Electrons at fillings 1/6, 1/3 and 1/2 of the n = 3 Landau level, between two metal gates

Spin-polarized electrons on the infinite plane are confined to the n = 3 Landau level, with ν particles per flux quantum. Lengths are in magnetic lengths ℓ, and energies in e²/ℓ. Metal planes lie at distance 1.5 on both sides. The pair potential is v(r) = Σⱼ (−1)ʲ/√(r² + 9j²), summed over all integers j, with transform v̂(k) = 2π tanh(1.5k)/k. The level's form factor is F = 1 − (3/2)x + (3/8)x² − (1/48)x³, with x = k². We bound ε, the least interaction energy per particle less the uniform mean field, in this projected model.

Bounds are rounded outwards: lower ones and their terms down, and upper ones (the trial states' energies) up. Gaps and percentages come from the printed numbers.

The guiding centres Rⱼ have a structure factor s = ⟨|Σⱼ exp(ik·Rⱼ)|²⟩/N ≥ 0, averaged over angles and without the mean density's peak. Write x = k² and [f] = ∫s f exp(−x/2) dx. A particle has on average aₘ = 2ν − 2(−1)ᵐ + [Lₘ] ≥ 0 partners of relative angular momentum m, with Laguerre's Lₘ(x). The statistics make aₘ = 0 for even m. With U = (1 − (3/2)x + (3/8)x² − (1/48)x³)² v̂/(4π), ε = ε₀ + [U]/2, where ε₀ = −½∫U exp(−x/2) dx = −0.21764, rounded down. Since s ≥ 0, any W ≤ U has [W] ≤ [U]. A certificate is a W whose moment the constraints bound from below. Interval arithmetic proves each inequality for all x > 0.

Those are the pair constraints. For three-fermion operators O, ⟨O†O + OO†⟩ ≥ 0 gives matrix conditions on the same unknowns. T2 is for a pair with odd m and a hole with angular momentum j about it, up to some m + j. Its diagonal is aₘ/4 + [ψ] ≥ 1, where ψ = 2(i!/(i + l)!) xˡ Lᵢ⁽ˡ⁾(x)² exp(−x/2), i = min(m, j) and l = |m − j|. T1 is for three particles, up to some total angular momentum, and starts with 3a₁ + a₃ ≥ 16 − 16/(3ν).

ν = 1/6.
W = 0.0694L₀ + 0.0296L₂ + 0.0081L₃ + 0.0336L₄ + 0.0185L₅ + 0.0491L₆ + 0.0108L₇ = 0.2191 − 0.6806x + 1.4038x²/2 − (27/16)x³/6 + 1.2406x⁴/24 − 0.5399x⁵/120 + 0.1247x⁶/720 − 0.0108x⁷/5040 ≤ U

x | 0.5 | 0.9 | 2 | 4 | 7 | 9.7 | 15
U | 0.0647 | 0.0018 | 0.1527 | 0.0276 | 0.5647 | 1.187 | 7.141
W | 0.0222 | 0.0014 | 0.1094 | 0.0273 | 0.4849 | 1.186 | 5.721

So [W] = 0.2886 − 0.4382ν + 0.0081a₃ + 0.0185a₅ + 0.0108a₇, and ε ≥ −0.21764 + 0.10778 = −0.10986.

ν = 1/3. Use T2 for m = 3 and j = 0, with ψ = (1/3)x³ exp(−x/2). The optimum with pair constraints alone violates it, with a₃/4 + [ψ] = 0.673.
W = 0.0483L₀ + 0.0289L₂ + 0.000425L₃ + 0.0235L₄ + 0.0079L₅ + 0.0421L₆ + 0.0067L₇ + 0.0017ψ = 0.157825 − 0.492075x + 1.022375x²/2 − 1.249925x³/6 + 0.929x⁴/24 − 0.4012x⁵/120 + 0.089x⁶/720 − 0.0067x⁷/5040 + 0.0017ψ ≤ U

x | 0.5 | 0.8 | 2 | 4.9 | 7 | 10.9 | 15
U | 0.0647 | 0.0004 | 0.1527 | 0.0093 | 0.5647 | 0.7490 | 7.141
W | 0.0159 | −0.0003 | 0.0736 | 0.0086 | 0.5086 | 0.7434 | 6.351

So [W] = 0.25725 − 0.31565ν + 0.0079a₅ + 0.0067a₇ + 0.0017(a₃/4 + [ψ] − 1), and ε ≥ −0.21764 + 0.07601 = −0.14163.

ν = 1/2. Use T2 for m = 5 and j = 1, with ψ = (1/60)x⁴(5 − x)² exp(−x/2). The optimum with pair constraints alone violates it, with a₅/4 + [ψ] = 0.376.
W = 0.0385L₀ + 0.0252L₂ + 0.0192L₄ + 0.0023L₅ + 0.0385L₆ + 0.005L₇ + 0.0092ψ = 0.1287 − 0.4047x + 0.8459x²/2 − 1.0448x³/6 + 0.7832x⁴/24 − 0.3383x⁵/120 + 0.0735x⁶/720 − 0.005x⁷/5040 + 0.0092ψ ≤ U

x | 0.5 | 0.8 | 2 | 4.9 | 7 | 11.4 | 15
U | 0.0647 | 0.0004 | 0.1527 | 0.0093 | 0.5647 | 0.4636 | 7.141
W | 0.0124 | −0.0003 | 0.0645 | 0.0089 | 0.5010 | 0.4540 | 6.499

So [W] = 0.2374 − 0.2574ν + 0.005a₇ + 0.0092(a₅/4 + [ψ] − 1), and ε ≥ −0.21764 + 0.05435 = −0.16329.

Upper bounds come from Hartree–Fock states. Uniform occupation gives νε₀, and each density wave adds its direct energy less its exchange. Laughlin's 1/p state has aₘ = 0 for m < p, so its energy is at most the largest that the constraints then allow. Two crystals that converged poorly are left out.

State | ν = 1/6 | ν = 1/3 | ν = 1/2
uniform occupation | −0.0362 | −0.0725 | −0.1088
stripes | −0.0752 (period 6.8) | −0.1145 (period 7) | −0.1432 (period 7.2)
triangular Wigner crystal | −0.0774 | −0.0877 | −0.1295
triangular crystal of 2-particle bubbles | −0.0816 | −0.1054 | –
triangular crystal of 3-particle bubbles | −0.0557 | −0.1189 | −0.1330
Laughlin fluid | 0.0218 (1/5 with quasiholes) | −0.0594 (1/3) | –
triangular crystal of 4-particle bubbles | – | −0.1140 | −0.1395
triangular crystal of 5-particle bubbles | – | −0.1000 | −0.1392
domains of Laughlin's 1/3 and 2/3 | – | – | −0.0705

Optimized lower bounds follow, first from the pair constraints up to a given m, and last with one group of them left out.

Constraints | ν = 1/6 | ν = 1/3 | ν = 1/2 | Time
s ≥ 0 alone | −0.2177 | −0.2177 | −0.2177 | –
m ≤ 1 | −0.2177 | −0.2177 | −0.2177 | 0.04 s
m ≤ 3 | −0.2177 | −0.2177 | −0.2177 | 0.04 s
m ≤ 5 | −0.2177 | −0.2177 | −0.2177 | 0.05 s
m ≤ 7 | −0.1096 | −0.1413 | −0.1658 | 0.08 s
m ≤ 11 | −0.0975 | −0.1395 | −0.1654 | 0.09 s
m ≤ 15 | −0.0974 | −0.1394 | −0.1653 | 0.1 s
m ≤ 19 | −0.0972 | −0.1394 | −0.1652 | 0.1 s
pairs and T1 to 15 | −0.0972 | −0.1394 | −0.1541 | 0.2 s
pairs and T2 to 4 | −0.0972 | −0.1386 | −0.1652 | 0.2 s
pairs and T2 to 10 | −0.0972 | −0.1332 | −0.1549 | 0.3 s
pairs and T1 to 15 and T2 to 16 | −0.0967 | −0.1317 | −0.1524 | 1.4 s
m ≤ 19 without the statistics' zeros | −0.0974 | −0.1396 | −0.1656 | –
m ≤ 19 without aₘ ≥ 0 | −0.1305 | −0.1480 | −0.1654 | –

With gaps relative to the best trial state's gain over uniform occupation:
At ν = 1/6, −0.0967 ≤ ε ≤ −0.0816 (33%); T1 and T2 close 3.2% of the gap that pairs leave.
At ν = 1/3, −0.1317 ≤ ε ≤ −0.1189 (28%); T1 and T2 close 38% of the gap that pairs leave.
At ν = 1/2, −0.1524 ≤ ε ≤ −0.1432 (27%); T1 and T2 close 58% of the gap that pairs leave.

The first amplitudes at the relaxations' optima are uncertified, and 0 means under 0.0005.

m | 1 | 3 | 5 | 7
pseudopotential Vₘ | 0.0695 | 0.0603 | 0.0595 | 0.0409
ν = 1/6: aₘ with pair constraints | 0.31 | 0 | 0 | 0
with T1 and T2 | 0.30 | 0 | 0 | 0
in the best trial state | 1.00 | 0 | 0.005 | 0.03
ν = 1/3: aₘ with pair constraints | 1.98 | 0 | 0 | 0
with T1 and T2 | 1.55 | 0.62 | 0.16 | 0
in the best trial state | 1.51 | 0.60 | 0.45 | 0.94
ν = 1/2: aₘ with pair constraints | 1.70 | 2.80 | 0.12 | 0
with T1 and T2 | 2.05 | 1.56 | 1.26 | 0.89
in the best trial state | 2.23 | 1.44 | 1.34 | 1.63